Extinction rate of a population with threshold infection and erosion

Each site of an infinite chain is empty (0) or holds a particle (1). Strings of adjacent sites change as follows:
1 → 0 at rate 1
100 → 110, 001 → 011 and 101 → 111 at rate 0.75 each
10 → 00 and 01 → 00 at rate 0.5 each
Bound the gap α above the empty state: the supremum of the rates at which the mean particle number decays exponentially from every finite start.

Bounds are rounded outwards (lower ones down, upper ones up). Percentages come from the printed bounds.

Let [w] count the occurrences of a pattern w, with * for any site, and let a prime denote the expected rate of change. Empty sites can be eliminated, as in [10] = [1] − [11]. Then
[1]′ = −0.5[1] − 0.5[11] − 0.75[1*1] + 0.75[111]
[11]′ = 1.5[1] − 4.5[11] + [111]
[1*1]′ = 1.5[11] − 4[1*1] − 0.5[111] + 1.5[1**1] − [1*11] − [11*1] + 1.5[1111]
[111]′ = 1.5[11] + 0.75[1*1] − 6.25[111] + [1111]

Lower bounds. These equations need not close. It is enough to find a combination F, at least a multiple of the particle number, with F′ ≤ −γF in every finite configuration; then α ≥ γ.
- F = [1] has F′ = −0.5[1] − 0.5[11] − 0.75[1*1] + 0.75[111]. On the configurations 1, 11, 101, 111, 1001, 1011, 1101, 1111, −F′/F is 0.50, 0.75, 0.88, 0.83, 0.50, 0.92, 0.92, 0.88. In general −F′ − 0.5F = 0.5[11] + 0.75[101] ≥ 0, so α ≥ 0.5.
- F = 15[1] − 2[11] = 13[1] + 2[01] has F′ = −10.5[1] + 1.5[11] − 11.25[1*1] + 9.25[111]. On the configurations 1, 11, 101, 111, 1001, 1011, 1101, 1111, −F′/F is 0.70, 0.70, 1.08, 0.74, 0.70, 0.96, 0.96, 0.77. In general −F′ − 0.69F = 0.09[1] + 0.06[010] + 11.25[101] + 1.94[111] ≥ 0, so α ≥ 0.69.
- F = 50[1] − 8[11] − 10[1*1] + 6[111] = 38[1] + 2[01] + 10[001] + 4[011] has F′ = −37[1] + 5[11] + 7[1*1] − 3[111] − 15[1**1] + 10[1*11] + 10[11*1] − 9[1111]. On the configurations 1, 11, 101, 111, 1001, 1011, 1101, 1111, −F′/F is 0.74, 0.75, 0.74, 0.75, 0.89, 0.79, 0.79, 0.77. In general −F′ − 0.74F = 0.4[11] + 0.4[101] + 0.52[0110] + 15[1001] + 5[1011] + 5[1101] + 3.48[1111] ≥ 0, so α ≥ 0.74.

Upper bounds. Ending the process once its particles span more than 3 sites only speeds the decay. The shapes 1, 11, 101, 111 then have the generator G = [[−3.5,1.5,0,0], [3,−4.5,0,1.5], [4,0,−6.25,0.75], [0,3,1,−5.5]]. The vector f = (32, 48, 31, 41) has −Gf = (40, 58.5, 35, 50.5) ≤ 1.25f, so α ≤ 1.25. Widths 2, 4, 6, 9, 12 with f optimized give 1.83, 0.986, 0.817, 0.7670, 0.7602 (the last in 4 s).

An F with F′ ≥ −γF likewise gives α ≤ γ. Linear programs over the patterns up to each length, verified in integers, give:
length | α ≥ | α ≤ | seconds
1 | 0.500 | 1.25 | 0.2
2 | 0.697 | 1.14 | 0.2
3 | 0.745 | 0.922 | 0.2
4 | 0.7562 | 0.836 | 0.2
5 | 0.7584 | 0.797 | 0.3
6 | 0.7589 | 0.778 | 0.7
8 | 0.7591 | 0.7638 | 13

So 0.7591 ≤ α ≤ 0.7602, a width of 0.14% of the upper bound. Counts of single sites reach 66% of the upper bound.